Lower bounds from smaller clusters, for charges (−1, −1, +2, −1) of masses (5, 2, 1, 1)

Four point charges move in continuous three-dimensional space, with H = Σ pᵢ²/2mᵢ + Σᵢ<ⱼ qᵢqⱼ/rᵢⱼ and ħ = 1. Particles 1 to 4 have charges −1, −1, +2, −1 and masses 5, 2, 1, 1. E is the bottom of the spectrum, at zero total momentum. Labels such as 13 name groups of particles. Bound E by splitting H.

Bounds are rounded outwards (lower ones down, upper ones up). Gaps, and percentages of them, come from the printed numbers.

If H is split into pieces, E is at least the sum of their ground energies. An attraction −g/r with kinetic energy νk²/2, where the momentum k is conjugate to the separation, has the ground energy −g²/(2ν). An isolated pair has ν = 1/mᵢ + 1/mⱼ:
attracting pairs | g | ν | energy alone
13 | 2 | 1.2 | −5/3
23 | 2 | 1.5 | −4/3
34 | 2 | 2 | −1

Drop the repulsions (12, 14, 24) and divide each particle's kinetic energy equally among its attractions. Rounded down, the pairs get ν₁₃ = 8/15; ν₂₃ = 5/6; ν₃₄ = 4/3, so E ≥ −½[4/(8/15) + 4/(5/6) + 4/(4/3)] = −7.6500. Better, particle 3 gives 0.65 to 13 and 0.35 to 23. Then ν₁₃ = ν₂₃ = 0.85; ν₃₄ = 1, and E ≥ −½[2 × 4/0.85 + 4/1] ≥ −6.7059.

At zero total momentum p₁ can be eliminated, and any combination Σcₙpₙ with cⱼ − cᵢ = 1 (and c₁ = 0) is conjugate to the separation of i and j. A semidefinite program picks
k₁₃ = 0.478p₂ + p₃ + 0.465p₄, ν₁₃ = 0.977
k₂₃ = −0.637p₂ + 0.363p₃ + 0.008p₄, ν₂₃ = 1.171
k₃₄ = −0.01p₂ − 0.207p₃ + 0.793p₄, ν₃₄ = 1.57
To three decimals, Σνk² is 0.699p₂² + 1.199p₃² + 1.199p₄² + 0.399p₂·p₃ + 0.397p₂·p₄ + 0.4p₃·p₄, and twice the kinetic energy is 0.7p₂² + 1.2p₃² + 1.2p₄² + 0.4p₂·p₃ + 0.4p₂·p₄ + 0.4p₃·p₄. Unrounded, the latter minus the former is positive semidefinite. So E ≥ −½[4/0.977 + 4/1.171 + 4/1.57] ≥ −5.0290.

A triple can also keep part of a repulsion. Each takes a positive part of the kinetic form, which fixes its three ν (rounded here, with their shares of the isolated values; the rest of each is spent in triples that lack that pair). Its energy is at least inf (hφ)/φ for its Hamiltonian h and any φ > 0 (Barta). Here log φ is a polynomial of 255 terms in compactified distances, and Bernstein expansions verify the infimum. With optimized shares:
123: potential −1.3/r₁₃ − 1.22/r₂₃ + 1/r₁₂, with ν₁₃ = 0.7550 (63%), ν₂₃ = 0.8331 (56%), ν₁₂ = 0.1840 (26%). Its pair 13 alone would have −1.119, and the triple is above −1.30161.
134: potential −0.7/r₁₃ − 0.98/r₃₄ + 1/r₁₄, with ν₁₃ = 0.4142 (35%), ν₃₄ = 0.8118 (41%), ν₁₄ = 0.1796 (15%). Its pair 13 alone would have −0.5915, and the triple is above −0.59703.
234: potential −0.78/r₂₃ − 1.02/r₃₄ + 1/r₂₄, with ν₂₃ = 0.6027 (40%), ν₃₄ = 1.0235 (51%), ν₂₄ = 0.7026 (47%). Its pair 34 alone would have −0.5083, and the triple is above −0.51393.
So E ≥ −1.30161 − 0.59703 − 0.51393 ≥ −2.4126.

From above, the separately calculated fragments 123 + 4 give E ≤ −2.3280, which 200 correlated Gaussians don't improve. Relative to that energy:
pieces | E ≥ | gap | seconds
pairs, equal shares | −7.6500 | 229% | –
pairs, tuned shares | −6.7059 | 188% | –
pairs, mixed momenta | −5.0290 | 116% | 0.02
triples | −2.4126 | 3.6% | 55
Thus −2.4126 ≤ E ≤ −2.3280, from the row for triples. Triples close 97% of the gap that pairs leave.

The rest is uncertified. The triples' own trial energies add up to −2.3980, so up to about 17% of their gap comes from bounding them, and the rest from the splitting. With the repulsions dropped, the best triples would give about −4.91. The last column is the loss, relative to |E|, of the best splitting without that triple and its copies.
triple | loss without it
123 | 51%
134 | 28%
234 | 19%